Moment hierarchy for the transverse-field Ising model on a modulated triangular lattice, J = (0.5, −1, 0.4, 1), h = 1.2

Spins 1/2 with Pauli matrices X, Y, Z sit on an infinite triangular lattice with a periodic pattern of couplings. Its 2D cell has four sites (A1, A2, B, C), and B(−1,1) is B shifted by (−1,1) cells. Each cell's twelve bonds form four symmetry classes:
class 1, J₁ = 0.5: A1–B, A1–B(−1,1), A2–B, A2–B(0,1) (making a connected net)
class 2, J₂ = −1: A1–A2, A1–A2(−1,0) (making chains)
class 3, J₃ = 0.4: B–C, B–C(1,0) (making chains)
class 4, J₄ = 1: A1–C, A1–C(0,1), A2–C(1,0), A2–C(0,1) (making a connected net)
H = Σ J ZᵢZⱼ − h Σ Xᵢ counts each bond once, with h = 1.2. Bound the ground-state energy per site, e.

Bounds and proved ranges are rounded outwards (lower ends down, upper ends up). Gaps and percentages come from the printed numbers.

Let z₁, z₂, z₃, z₄ be the means of ⟨ZZ⟩ over each class and x(A), x(B), x(C) those of ⟨X⟩ over each letter's sites. Then e = 0.5 z₁ − 0.5 z₂ + 0.2 z₃ + z₄ − 0.6 x(A) − 0.3 x(B) − 0.3 x(C). Squares give a first bound. Products are symmetrized, so that anticommuting strings cancel, and a string outside H is bounded by ±1.
Call A1 site 0 and B, B(−1,1), A2, A2(−1,0), C, C(0,1) sites 1 to 6, with T₁ = Z₀Z₁+Z₀Z₂, T₂ = Z₀Z₃+Z₀Z₄, T₃ = Z₀Z₅+Z₀Z₆ and T₄ = X₀. For V = −2.26 − 0.19 T₁ + 0.48 T₂ − 0.43 T₃ + T₄,
  0 ≤ V² = 5.1076 + 0.8588 T₁ − 2.1696 T₂ + 1.9436 T₃ − 4.52 T₄ + 0.0361 T₁² − 0.1824 T₁T₂ + 0.1634 T₁T₃ − 0.38 T₁T₄ + 0.2304 T₂² − 0.4128 T₂T₃ + 0.96 T₂T₄ + 0.1849 T₃² − 0.86 T₃T₄ + T₄².
On average T₁ = 2z₁, T₂ = 2z₂, T₃ = 2z₄, T₄ = x(A), T₁² ≤ 4, T₁T₂ ≥ −2 + 2z₁, T₁T₃ ≤ 2 + 2z₃, T₁T₄ = 0, T₂² ≤ 4, T₂T₃ ≥ −2 + 2z₄, T₂T₄ = 0, T₃² ≤ 4, T₃T₄ = 0 and T₄² = 1, so 1.3528 z₁ − 4.3392 z₂ + 0.3268 z₃ + 3.0616 z₄ − 4.52 x(A) ≥ −9.4304.
Call B site 0 and A1, A2, A2(0,−1), A1(1,−1), C, C(1,0) sites 1 to 6, with T₁ = Z₀Z₁+Z₀Z₂+Z₀Z₃+Z₀Z₄, T₂ = Z₀Z₅+Z₀Z₆ and T₃ = X₀. For V = −1.32 − 0.21 T₁ − 0.12 T₂ + T₃,
  0 ≤ V² = 1.7424 + 0.5544 T₁ + 0.3168 T₂ − 2.64 T₃ + 0.0441 T₁² + 0.0504 T₁T₂ − 0.42 T₁T₃ + 0.0144 T₂² − 0.24 T₂T₃ + T₃².
On average T₁ = 4z₁, T₂ = 2z₃, T₃ = x(B), T₁² ≤ 12 + 4z₂, T₁T₂ ≤ 4 + 4z₄, T₁T₃ = 0, T₂² ≤ 4, T₂T₃ = 0 and T₃² = 1, so 2.2176 z₁ + 0.1764 z₂ + 0.6336 z₃ + 0.2016 z₄ − 2.64 x(B) ≥ −3.5308.
Call C site 0 and B, B(−1,0), A1, A1(0,−1), A2(−1,0), A2(0,−1) sites 1 to 6, with T₁ = Z₀Z₁+Z₀Z₂, T₂ = Z₀Z₃+Z₀Z₄+Z₀Z₅+Z₀Z₆ and T₃ = X₀. For V = −1.9 − 0.07 T₁ − 0.4 T₂ + T₃,
  0 ≤ V² = 3.61 + 0.266 T₁ + 1.52 T₂ − 3.8 T₃ + 0.0049 T₁² + 0.056 T₁T₂ − 0.14 T₁T₃ + 0.16 T₂² − 0.8 T₂T₃ + T₃².
On average T₁ = 2z₃, T₂ = 4z₄, T₃ = x(C), T₁² ≤ 4, T₁T₂ ≤ 4 + 4z₁, T₁T₃ = 0, T₂² ≤ 12 + 4z₂, T₂T₃ = 0 and T₃² = 1, so 0.224 z₁ + 0.64 z₂ + 0.532 z₃ + 6.08 z₄ − 3.8 x(C) ≥ −6.7736.
Multiplying by 0.1315, 5/44 and 3/38 and adding gives e ≥ −2.17609 + R, with the remainder R = 0.05243 z₁ + 0.00004 z₂ + 0.04303 z₃ + 0.0945 z₄ − 0.00562 x(A) (rounded away from zero). Since z₁ ≥ −1, z₂ ≥ −1, z₃ ≥ −1, z₄ ≥ −1 and x(A) ≤ 1, R ≥ −0.19562. So e ≥ −2.3718.

Any state bounds e from above. These repeat a unit along the given cell vectors, perhaps with commuting or disjoint gates on top, so that interval arithmetic can evaluate them on the infinite lattice.
optimized unit | repeated by | e ≤
four unentangled spins | (1,0) (0,1) | −2.0528
four spins with 12 commuting gates exp(−iθSᶻSᶻ), one a bond, in local axes | (1,0) (0,1) | −2.0547
one 16-site cluster | (2,−2) (1,1) | −2.0542
one 16-site cluster joined by three 4-site gates | (2,−2) (1,1) | −2.0547

The matrix ⟨P†Q⟩ over any list of operators is positive semidefinite in every state. A ground state averaged over symmetries keeps its energy, so entries can be equated under translations and 4 point operations, and many vanish or coincide by spin symmetries and time reversal. Optimizing over the remaining entries, or moments, is a semidefinite program, whose dual certificate is verified in interval arithmetic. Lists are centred on A1, B and C, with 1 included, and reach is the sum of an operator's sites' distances from the centre, in bonds. For example, with A1, B, A2, C as sites 0 to 3, the matrix's real part includes
P \ Q | Z₀ | Z₁ | Z₂ | Z₃ | iY₀
Z₀ | 1 | z₁ | z₂ | z₄ | x(A)
Z₁ | z₁ | 1 | z₁ | z₃ | 0
Z₂ | z₂ | z₁ | 1 | ⟨Z₂Z₃⟩ | 0
Z₃ | z₄ | z₃ | ⟨Z₂Z₃⟩ | 1 | 0
iY₀ | x(A) | 0 | 0 | 0 | 1

rung | operators added (how many at each centre) | moments | e ≥ | relative gap to −2.0547 | seconds
1 | X, Y, Z to reach 1 (21+21+21); H's own bond strings to reach 1 (6+6+6) | 74 | −2.0884 | 1.6% | <0.1
2 | X, Y, Z to reach 2 (57+57+57); H's own bond strings to reach 2 (12+12+12) | 256 | −2.0737 | 0.92% | 0.1
3 | other Pauli strings on bonds to reach 2 (96+96+96) | 1223 | −2.0576 | 0.14% | 0.9
4 | X, Y, Z to reach 3 (111+111+111); H's own bond strings to reach 4 (42+42+42); other Pauli strings on bonds to reach 3 (240+240+240) | 4453 | −2.0558 | 0.054% | 18

Starting from rung 3's −2.0576, each group of operators is either dropped or extended by one shell, and the extensions' gains were used to choose rung 4:
operators | e ≥ if dropped | next reach (how many) | moments | e ≥ if extended
X, Y, Z | −2.0597 | 3 (111+111+111) | 1827 | −2.0569
H's own bond strings | −2.0576 | 3 (30+30+30) | 1527 | −2.0572
other Pauli strings on bonds | −2.0737 | 3 (240+240+240) | 3191 | −2.0559
Dropping other Pauli strings on bonds costs most, 0.0161 or 555% of that rung's gap. Of the extensions that were run, that of other Pauli strings on bonds gains most, 0.0017 or 59% of that rung's gap.

Rung 4 raises the −2.3718 worked out above to −2.0558, with a separate certificate that isn't printed. So −2.0558 ≤ e ≤ −2.0547. Diagonalizing 16 sites with periods (2,−2) (1,1) gives an uncertified −2.0549. Minimizing and maximizing a mean under rung 3 and e ≤ −2.0547 bounds it too.
symmetry-averaged mean | rung 4, uncertified | best trial state | proved range
z₁ | −0.673 | −0.675 | −0.749 to −0.586
z₂ | 0.929 | 0.931 | 0.896 to 0.951
z₃ | 0.646 | 0.648 | not run
z₄ | −0.903 | −0.905 | not run
x(A) | 0.267 | 0.263 | not run
x(B) | 0.718 | 0.717 | not run
x(C) | 0.351 | 0.348 | 0.279 to 0.430
ZZ on A1–A2(0,−1) (2 steps) | 0.928 | not run | 0.893 to 0.952
ZZ on A1–B(−1,0) (2 steps) | −0.669 | not run | −0.747 to −0.579
ZZ on A1–A2(0,1) (3 steps) | 0.927 | not run | 0.891 to 0.952
ZZ on A1–B(1,0) (3 steps) | −0.669 | not run | not run
ZZ on A1–A1(1,1) (4 steps) | 0.928 | not run | not run

At other values of h, rung 3 and a state with commuting gates, its repeating unit and angles chosen afresh for each row, give these bounds, beside some of the rung's uncertified means:
h | e ≥ | e ≤ | relative gap | x(A) | x(B) | x(C) | ZZ on A1–A2(0,−1)
0.45 | −1.8386 | −1.8384 | 0.011% | 0.09 | 0.35 | 0.14 | 0.99
0.7 | −1.8917 | −1.8912 | 0.026% | 0.15 | 0.51 | 0.21 | 0.98
0.95 | −1.9652 | −1.9639 | 0.066% | 0.21 | 0.63 | 0.29 | 0.96
1.45 | −2.1675 | −2.1623 | 0.24% | 0.34 | 0.79 | 0.42 | 0.88
1.7 | −2.2943 | −2.2856 | 0.38% | 0.41 | 0.84 | 0.49 | 0.83
2.2 | −2.5969 | −2.5777 | 0.74% | 0.57 | 0.91 | 0.63 | 0.67